Classical Heisenberg spins on the hcp lattice, with J₁, J₁′ and J₄

The infinite hcp lattice consists of the integer points (x, y, z) with x − y ≡ 0 mod 3 for even z and x − y ≡ 1 mod 3 for odd z, with metric R² = x² + xy + y² + 2z². Each site has a classical unit vector S in three dimensions, and H = Σ J Sᵢ·Sⱼ, counting each pair once, with couplings labelled by symmetry class.

class | R² | example | pairs per site
1 | 3 | (0,0,0) to (1,1,0), Δz = 0 | 3
1′ | 3 | (0,0,0) to (1,0,1), Δz = ±1 | 3
4 | 9 | (0,0,0) to (2,1,1), Δz = ±1 | 6

Bound the ground-state energy per site, E₀, for (J₁, J₁′, J₄) = (−12, 9, −4), (3, 1, −1), (12, 7, −5) and (3, 3, 1).

Decimal bounds are rounded outwards (lower ones down, upper ones up). The field that saturates the spins is rounded up, and gaps come from the printed bounds.

The Luttinger–Tisza method relaxes |S| = 1 on every site to ⟨|S|²⟩ = 1 on average. The energy is then a quadratic form in Fourier modes, so E₀ ≥ min λ(k), where λ is the lowest eigenvalue of Λ = ½ Σ J e^(ik·r), summed over the separations r from one sublattice to another. Here k·r = ux + vy + wz, and the sublattices are those of (0,0,0) and (1,0,1). The nonzero upper entries are
Λ₁₁ = Λ₂₂ = J₁(cos(2u−v) + cos(u+v) + cos(u−2v))
Λ₁₂ = (1/2)J₁′(e^(i(u+w)) + e^(i(u−w)) + e^(i(−v+w)) + e^(i(−v−w)) + e^(i(−u+v+w)) + e^(i(−u+v−w))) + (1/2)J₄(e^(i(3u−v+w)) + e^(i(3u−v−w)) + e^(i(2u+v+w)) + e^(i(2u+v−w)) + e^(i(u−3v+w)) + e^(i(u−3v−w)) + e^(i(−u−2v+w)) + e^(i(−u−2v−w)) + e^(i(−2u+3v+w)) + e^(i(−2u+3v−w)) + e^(i(−3u+2v+w)) + e^(i(−3u+2v−w)))

Symmetric points of the zone, with some exact eigenvalues, are:
k₁ = (0°, 0°, 0°): 3J₁ − 3J₁′ − 6J₄, 3J₁ + 3J₁′ + 6J₄
k₂ = (0°, 0°, 90°): 3J₁ (×2)
k₃ = (120°, 0°, 0°): −3J₁/2 (×2)
k₄ = (60°, −60°, 0°): −J₁ − J₁′ − 2J₄, J₁′ + 2J₄ − J₁
k₅ = (120°, 0°, 90°): −3J₁/2 (×2)
k₆ = (120°, 60°, 90°): −J₁ (×2)

For (−12, 9, −4), in terms of each class's mean C = ⟨Sᵢ·Sⱼ⟩, the energy per site is E = −36C₁ + 27C₁′ − 24C₄ ≥ −87. A squared sum of the spins a, b, c, … of a cluster is never negative, and averaging it over the cluster's symmetry images constrains these means. Brackets give the classes of its pairs. Elaborate squares can do better than simple ones, but are listed only where they match the best bound from λ.
On the rhombus a (0,0,0), b (1,1,0), c (0,−1,1), d (1,0,1) [ab, cd in class 1; ac, ad, bd in 1′; bc in 4], ⟨|b + d − a − c|²⟩ = 4 − 4C₁ + 2C₁′ − 2C₄, so L₁ = 2 − 2C₁ + C₁′ − C₄ ≥ 0.
On the regular tetrahedron a (2,−1,0), b (0,0,0), c (1,1,0), d (1,0,1) [ab, ac, bc in 1; ad, bd, cd in 1′], L₂ = ⟨|a + b + c + 2d|²⟩ = 7 + 6C₁ + 12C₁′ ≥ 0.
On (0,0,0), (1,1,0), (0,−1,1) [ab in 1; ac in 1′; bc in 4], L₃ = ⟨|a − b + c|²⟩ = 3 − 2C₁ + 2C₁′ − 2C₄ ≥ 0. So E + 89/2 = (27/2)L₁ + (1/4)L₂ + (21/4)L₃ ≥ 0.
In floating point, λ = −39, −36, 18, 11, 18, 12 at the symmetric points. The least found is −40.5402, at k = (18°, −18°, 0°). A grid of N steps along each reciprocal period misses at most B(2π/N)²/8, where B sums bounds on Λ's second derivatives in those phases. With B = 1769/12, the grids N = 8, 64, 8192 (refined only where needed, in interval arithmetic) have the least λ = −40.4077, −40.5329, −40.54018, and so prove E₀ ≥ −51.8, −40.72, −40.5402, in 2 s.
Coplanar spins at azimuth k·r + φ on the site at r (one φ for each sublattice), with k = (18°, −18°, 0°), φ = (0°, −172.8°), all at polar angle 90° (as whenever none is given), have C = (0.725190, −0.895320, −0.405847) and E ≤ −40.5401. So −40.5402 ≤ E₀ ≤ −40.5401. Relative to the size of the upper bound, the gaps were 115% (bonds), 9.8% (squares) and 0.00025% (Luttinger–Tisza, all from the grid and rounding). The lower bound used only ⟨|S|²⟩ = 1, so it holds for every mode. The uniform mode has eigenvalue −33, so at magnetization M, E ≥ −40.5402 + 7.5402M², and a field h ≥ 15.09, which adds −hM, saturates the spins.

For (3, 1, −1), E = 9C₁ + 3C₁′ − 6C₄ ≥ −18.
On the tetrahedron a (0,0,0), b (1,1,0), c (−1,2,0), d (0,−1,1) [ab, ac, bc in 1; ad in 1′; bd, cd in 4], ⟨|a + b + c − d|²⟩ = 4 + 6C₁ − 2C₁′ − 4C₄, so L₄ = 2 + 3C₁ − C₁′ − 2C₄ ≥ 0.
On the sites of L₂, ⟨|a + b + c + d|²⟩ = 4 + 6C₁ + 6C₁′, so L₅ = 2 + 3C₁ + 3C₁′ ≥ 0.
On (0,0,0), (−1,2,0), (2,1,1) [ab in 1; ac, bc in 4], L₆ = ⟨|a + b − c|²⟩ = 3 + 2C₁ − 4C₄ ≥ 0. So E + 23/3 = L₄ + (4/3)L₅ + L₆ ≥ 0.
Here λ = 6, 9, −9/2, −4, −9/2, −3 at the symmetric points. The least found is −6, at k = (90°, 0°, 0°). With B = 137/4, the grids N = 8, 64, 8192 each have the least λ = −6, and so prove E₀ ≥ −8.7, −6.042, −6.0001, in 0.7 s.
Coplanar spins with k = (90°, 0°, 0°), φ = (0°, 180°) have C = (−1/3, −1/3, 1/3) and E = −6. So −6.0001 ≤ E₀ ≤ −6. The gaps were 200% (bonds), 28% (squares) and 0.0017% (Luttinger–Tisza, all from the grid and rounding).

For (12, 7, −5), E = 36C₁ + 21C₁′ − 30C₄ ≥ −87. Better, E + 73/2 = 7L₅ + (15/2)L₆ ≥ 0.
Here λ = 27, 36, −18, −15, −18, −12 at the symmetric points. The least found is −29.5200, at k = (84.3°, 0°, 0°). With B = 1961/12, the grids N = 8, 64, 8192 have the least λ = −29, −29.5198, −29.5200, and so prove E₀ ≥ −41.7, −29.72, −29.5201, in 0.7 s.
Coplanar spins with k = (84.3°, 0°, 0°), φ = (0°, 180°) have C = (−0.260544, −0.399546, 0.391664) and E ≤ −29.5199. So −29.5201 ≤ E₀ ≤ −29.5199. The gaps were 195% (bonds), 24% (squares) and 0.00068% (Luttinger–Tisza, all from the grid and rounding).

For (3, 3, 1), E = 9C₁ + 9C₁′ + 6C₄ ≥ −24.
On the sites of L₄, L₇ = ⟨|a + b + c + 2d|²⟩ = 7 + 6C₁ + 4C₁′ + 8C₄ ≥ 0.
On the sites of L₄, ⟨|a + b + c + d|²⟩ = 4 + 6C₁ + 2C₁′ + 4C₄, so L₈ = 2 + 3C₁ + C₁′ + 2C₄ ≥ 0.
On the sites of L₁, ⟨|a + b + c + d|²⟩ = 4 + 4C₁ + 6C₁′ + 2C₄, so L₉ = 2 + 2C₁ + 3C₁′ + C₄ ≥ 0. So E + 41/5 = (1/5)L₇ + L₈ + (12/5)L₉ ≥ 0.
Here λ = −6, 9, −9/2, −8, −9/2, −3 at the symmetric points. The least found is −8, at k₄. With B = 461/12, the grids N = 8, 64, 8192 each have the least λ = −8, and so prove E₀ ≥ −11.0, −8.047, −8.0001, in 0.3 s.
Collinear spins with k = (60°, −60°, 0°), φ = (0°, 120°) have C = (−1/3, −1/3, −1/3) and E = −8. So −8.0001 ≤ E₀ ≤ −8. The gaps were 200% (bonds), 2.5% (squares) and 0.0013% (Luttinger–Tisza, all from the grid and rounding).